Certifying the spin gap of a seven-site cluster with 14 bonds in the extended Hubbard model

The seven sites have one orbital each, and the 14 bonds are 1–2–…–7, 1–6, 1–7, 2–7, 3–5, 3–6, 4–6, 4–7 and 5–7. The Hamiltonian is H = −t Σ hᵢⱼ + U Σ nᵢ↑nᵢ↓ + V Σ (nᵢ − 1)(nⱼ − 1), where hᵢⱼ = Σσ (c†ᵢσ cⱼσ + h.c.) hops along a bond. Here t = −1, U = 6 and V = 3 on the bonds, so energies are in units of |t|.

For four electrons in this finite lattice model, E(S) is the lowest energy with total spin S. Which spin lies lowest, and by how much?

Bounds are rounded outwards (lower ones down, upper ones up). Gaps and percentages come from the rounded numbers.

The one-electron levels are −2.309, −1.697, −1, −0.512, 0.205, 1.178 and 4.135, so four free electrons close a shell below a gap of 0.697. Site by site, the frontier orbitals are (0.60, −0.12, −0.02, 0.34, 0.34, −0.52, −0.37) at −1.697 and (0, 0, 0, 0.71, −0.71, 0, 0) at −1.

S | multiplets | free electrons | E(S) ≤ (numerical eigenvector)
0 | 196 | −8.01 | −3.588
1 | 210 | −7.32 | −3.111
2 | 35 | −5.52 | −1.044

The trial states suggest Δ = E(1) − E(0) ≈ 0.477, but a positive lower bound on Δ needs a lower bound on E(1) above −3.588. We minimize ⟨H⟩ over moments for which ⟨A†B⟩ is a positive semidefinite matrix, and verify the dual solution in interval arithmetic. The sector enters as ⟨A†Z⟩ = 0 for Z = Σnᵢ − 4 and the total Sᶻ − S and S⁺, which annihilate a multiplet's top state. Operators that lead to an impossible sector are set to annihilate the state. Moments are averaged over the symmetry (4↔5). Rung 0 draws A and B from 1, cᵢσ, nᵢ, nᵢ↑nᵢ↓, cᵢ↑cᵢ↓ and the spins Sᵢ, and each later rung adds a family, all together with adjoints, spin-rotated images and i ↔ j.

rung | added | moments | seconds | E(0) ≥ | E(1) ≥ | Δ ≥ | Δ ≤
0 | – | 123 and 223 | 0.09 | −7.528 | −6.408 | −2.820 | 4.417
1 | nᵢ↓cᵢ↑ on the 7 sites | 170 and 317 | 0.1 | −6.678 | −5.952 | −2.364 | 3.567
2 | c†c and cc on all 21 pairs (the D, Q and G conditions) | 570 and 1357 | 5.3 | −3.689 | −3.140 | 0.448 | 0.578
3 | Sᶻᵢcⱼ↑ + S⁻ᵢcⱼ↓ on the 14 bonds | 825 and 1900 | 8.1 | −3.689 | −3.140 | 0.448 | 0.578
4 | nᵢcⱼ↑ on the 14 bonds | 1262 and 2844 | 17 | −3.636 | −3.132 | 0.456 | 0.525
5 | c†ⱼ↓cᵢ↑cᵢ↓ on the 14 bonds | 1905 and 4165 | 36 | −3.628 | −3.127 | 0.461 | 0.517

Rung 2 is the first to prove Δ > 0, and the last bracket is 12% as wide as the expected gap. For the other spins, a certified diagonalization gives E(2) ≥ −1.045. So the ground state is a singlet, and these bounds put every other spin at least 0.461 higher. Here the sectors are small enough for verified Cholesky factorizations of H − E. With the numerical eigenvectors they give −3.5888 ≤ E(0) ≤ −3.5887 and −3.1119 ≤ E(1) ≤ −3.1118, so 0.4768 ≤ Δ ≤ 0.4770. The differences of each rung's two lower bounds, 0.726, 0.549, 0.549, 0.504 and 0.501 from rung 1 on, are only estimates. At rung 3, a rotation-invariant mixture with only ⟨S²⟩ ≥ 2 has 825 moments and gives E(1) ≥ −3.364, a loss of 0.224. Keeping Sᶻ = 1 but dropping the condition on S⁺ gives −3.141, a loss of 0.001.

Some uncertified moments at rung 5, beside the symmetry-averaged trial states', are:

moment | S = 0, optimum | S = 0, trial | S = 1, optimum | S = 1, trial
⟨Sᶻ₁⟩ | 0.000 | 0.000 | 0.061 | 0.058
⟨Sᶻ₂⟩ | 0.000 | 0.000 | −0.004 | −0.005
⟨Sᶻ₃⟩ | 0.000 | 0.000 | 0.408 | 0.414
⟨Sᶻ₄⟩ | 0.000 | 0.000 | 0.031 | 0.029
⟨Sᶻ₆⟩ | 0.000 | 0.000 | 0.394 | 0.399
⟨Sᶻ₇⟩ | 0.000 | 0.000 | 0.078 | 0.076
⟨h₁₂⟩ | −0.004 | 0.004 | 0.052 | 0.060
⟨h₁₆⟩ | −0.474 | −0.455 | −0.427 | −0.424
⟨h₁₇⟩ | −0.795 | −0.810 | −0.544 | −0.551
⟨h₂₃⟩ | −0.485 | −0.469 | −0.475 | −0.463
⟨h₂₇⟩ | −0.507 | −0.480 | −0.655 | −0.656
⟨h₃₄⟩ | −0.122 | −0.111 | −0.390 | −0.387
⟨h₃₆⟩ | −1.434 | −1.481 | −0.194 | −0.189
⟨h₄₅⟩ | 0.181 | 0.165 | 0.269 | 0.273
electrons per orbital at −2.309 | 1.624 | 1.620 | 1.507 | 1.501
electrons per orbital at −1.697 | 1.062 | 1.038 | 0.997 | 1.001
electrons per orbital at −1.000 | 0.004 | 0.001 | 0.008 | 0.001
electrons per orbital at −0.512 | 0.427 | 0.432 | 0.831 | 0.833

For other values of V the first rungs give these lower bounds on Δ.

V | E(0) ≤ | E(1) ≤ | difference | rung 1 | rung 2 | rung 3
0 | −6.270 | −6.288 | −0.018 | −0.462 | −0.019 | −0.019
0.75 | −5.020 | −5.011 | 0.009 | −1.094 | −0.001 | −0.001
1.5 | −3.965 | −3.869 | 0.096 | −1.631 | 0.067 | 0.067
6 | −13.194 | −7.455 | 5.739 | 2.003 | 5.736 | 5.736